Bounds on the spin states of an octahedral d⁴ complex

The cluster has seven orbitals and eight electrons, with model parameters in eV:
- ion A: orbitals xz, yz, xy, z² and x²−y² at ε = −12.4, with z² and x²−y² raised by 0.5; U = 6, J = 0.8
- ligand L: orbitals z² and x²−y² at ε = 0; no interaction
Each atom has Σ εᵢnᵢ + U Σ nᵢ↑nᵢ↓, plus Kanamori's (U − 5J/2)nᵢnⱼ − 2J Sᵢ·Sⱼ + J(c†ᵢ↑c†ᵢ↓cⱼ↓cⱼ↑ + h.c.) for each pair of its orbitals. The hopping −t Σσ (c†ᵢσ cⱼσ + h.c.) has t = 1.36 for A(z²)–L(z²) and A(x²−y²)–L(x²−y²). Ligand orbitals are named after the d orbitals whose symmetry they share.

E(S) is this finite model's lowest energy with total spin S, measured from −27.5 eV, the rounded minimum without hopping. Which spin is lowest, and how much of the Hilbert space does a proof need?

Bounds are rounded outwards (lower ones down, upper ones up, after a tiny safety margin that can shift even round values). Differences and percentages come from the printed numbers.

Write n(s) for an atom with n electrons and spin s. The atomic multiplets used below are
- A: 4(2) at −27.5; 4(1) at −24.546, −23.8 and −21.654; 5(5/2) at −25; 5(3/2) at −21.143, −21, −19.4 and −19.257; 5(1/2) at −18.743 and −16.857; 6(2) at −13.8 and −13.3
- L: 0 for any filling

Sort the states of spin S into classes by the multiplet on each atom. If a state's parts have lengths xₖ, then ⟨H⟩ ≥ Σ fₖxₖ² − 2Σ τₖₗxₖxₗ, where fₖ is class k's atomic energy and τₖₗ, for l < k, is the norm of the hopping between two classes. So this comparison matrix's lowest eigenvalue bounds E(S) from below. H also conserves the parity of the electron count in each of {A(z²), L(z²)}, {A(x²−y²), L(x²−y²)}, A(xz), A(yz) and A(xy), so each parity sector can have its own matrix, and E(S) is at least the least of their bounds. Numerically a lowest state lies in (even, even, even, odd, odd) for S = 1 and (odd, even, odd, odd, odd) for S = 2 and 3. There the matrix has 16 classes for S = 1, eight classes for S = 2 and two classes for S = 3, of which the table lists the main ones.

class | A L | f | τ to earlier rows, S = 1 | τ to earlier rows, S = 2 | τ to earlier rows, S = 3 | x² at the bound, S = 2 | true weight
1 | 4(2) 4(0) | 0 | no such state | – | no such state | 0.773 | 0.783
2 | 5(5/2) 3(1/2) | 2.5 | no such state | 1.49 to 1 | – | 0.165 | 0.163
3 | 4(1) 4(0) | 2.954 | – | no such state | no such state | – | –
4 | 4(1) 4(0) | 3.7 | – | no such state | no such state | – | –
5 | 4(1) 4(0) | 5.846 | – | no such state | no such state | – | –
6 | 5(3/2) 3(1/2) | 6.357 | 2.08 to 3, 0.761 to 4, 0.158 to 5 | no such state | no such state | – | –
7 | 5(3/2) 3(1/2) | 6.5 | no such state | 1.55 to 1 | no such state | 0.042 | 0.038
8 | 5(3/2) 3(1/2) | 8.1 | no such state | 0.962 to 1 | no such state | 0.011 | 0.010
9 | 5(3/2) 3(1/2) | 8.243 | 0.373 to 3, 1.37 to 4, 1.70 to 5 | no such state | no such state | – | –
10 | 5(1/2) 3(1/2) | 8.757 | 1.47 to 3, 0.538 to 4, 0.112 to 5 | no such state | no such state | – | –
11 | 5(1/2) 3(1/2) | 10.643 | 0.264 to 3, 0.971 to 4, 1.21 to 5 | no such state | no such state | – | –
12 | 6(2) 2(1) | 13.7 | 1.88 to 6, 1.04 to 9 | no such state | no such state | – | –
13 | 6(2) 2(0) | 14.2 | no such state | 1.82 to 2, 1.36 to 7, 1.18 to 8 | no such state | 0.006 | 0.004
14 | 6(2) 2(1) | 14.2 | no such state | 0.860 to 2, 1.34 to 7, 0.833 to 8 | 1.36 to 2 | 0.002 | 0.001
the rest | … | … | … | … | … | 0.0006 | 0.0005

With their entries unrounded, the whole matrices' lowest eigenvalues are at least 1.286, −1.165 and 2.343. Next, keep all states below a cut in f. Alone they give an upper bound. Keeping their coupling to the rest, whose own block is replaced by floors from its comparison matrix, gives a lower bound. For S = 2 the cuts keep 5, 7, 7, 55 and 75 of 140 states. The last row is a verified diagonalization, and the others took 1.7 s in all.

method | E(1) | E(2) | E(3)
classes by charge alone | ≥ 1.206 | ≥ −1.557 | ≥ 2.337
classes by multiplet | ≥ 1.093 | ≥ −1.166 | ≥ 2.343
classes by multiplet and parity | ≥ 1.286 | ≥ −1.165 | ≥ 2.343
cut at 1 eV | ≥ 1.286 | [−1.165, 0.001] | ≥ 2.343
cut at 3 eV | [1.286, 2.955] | [−1.165, −0.694] | [2.343, 2.501]
cut at 6 eV | [1.286, 2.955] | [−1.165, −0.694] | [2.343, 2.501]
cut at 10 eV | [1.389, 1.690] | [−1.137, −1.045] | [2.343, 2.501]
cut at 16 eV | [1.514, 1.622] | [−1.131, −1.122] | [2.343, 2.344]
all states | [1.5205, 1.5206] | [−1.1309, −1.1308] | [2.3439, 2.3440]

For S = 2 the multiplet bound in the sector shown misses the last row's upper end by 0.0342 eV, or 3.0% of |E(2)|, which measures the gain from hopping. Making the true state's couplings between classes all negative changes nothing, so the slack comes from its parts not attaining the norms and floors. Finer classes needn't help: for S = 1, splitting the charge classes by multiplet lowers the bound. The ground state is a quintet, as the same diagonalization puts the spins not shown at or above 3.17 eV, and the triplet is 2651.3 to 2651.5 meV higher. Given its upper bound, the rows down to classes by charge alone already exclude the other spins shown.

With every hopping scaled, the bound by multiplet and parity and a numerical eigenvector give these brackets.

factor | E(1) | E(2) | E(3) | width/|E(2)|
0.25 | [2.8480, 2.8508] | [−0.08448, −0.08425] | [2.49012, 2.49013] | 0.27%
0.5 | [2.522, 2.555] | [−0.3249, −0.3218] | [2.46061, 2.46062] | 0.96%
1.5 | [−0.481, 0.084] | [−2.346, −2.227] | [2.15450, 2.15451] | 5.3%
2 | [−2.565, −1.619] | [−3.771, −3.510] | [1.89857, 1.89858] | 7.4%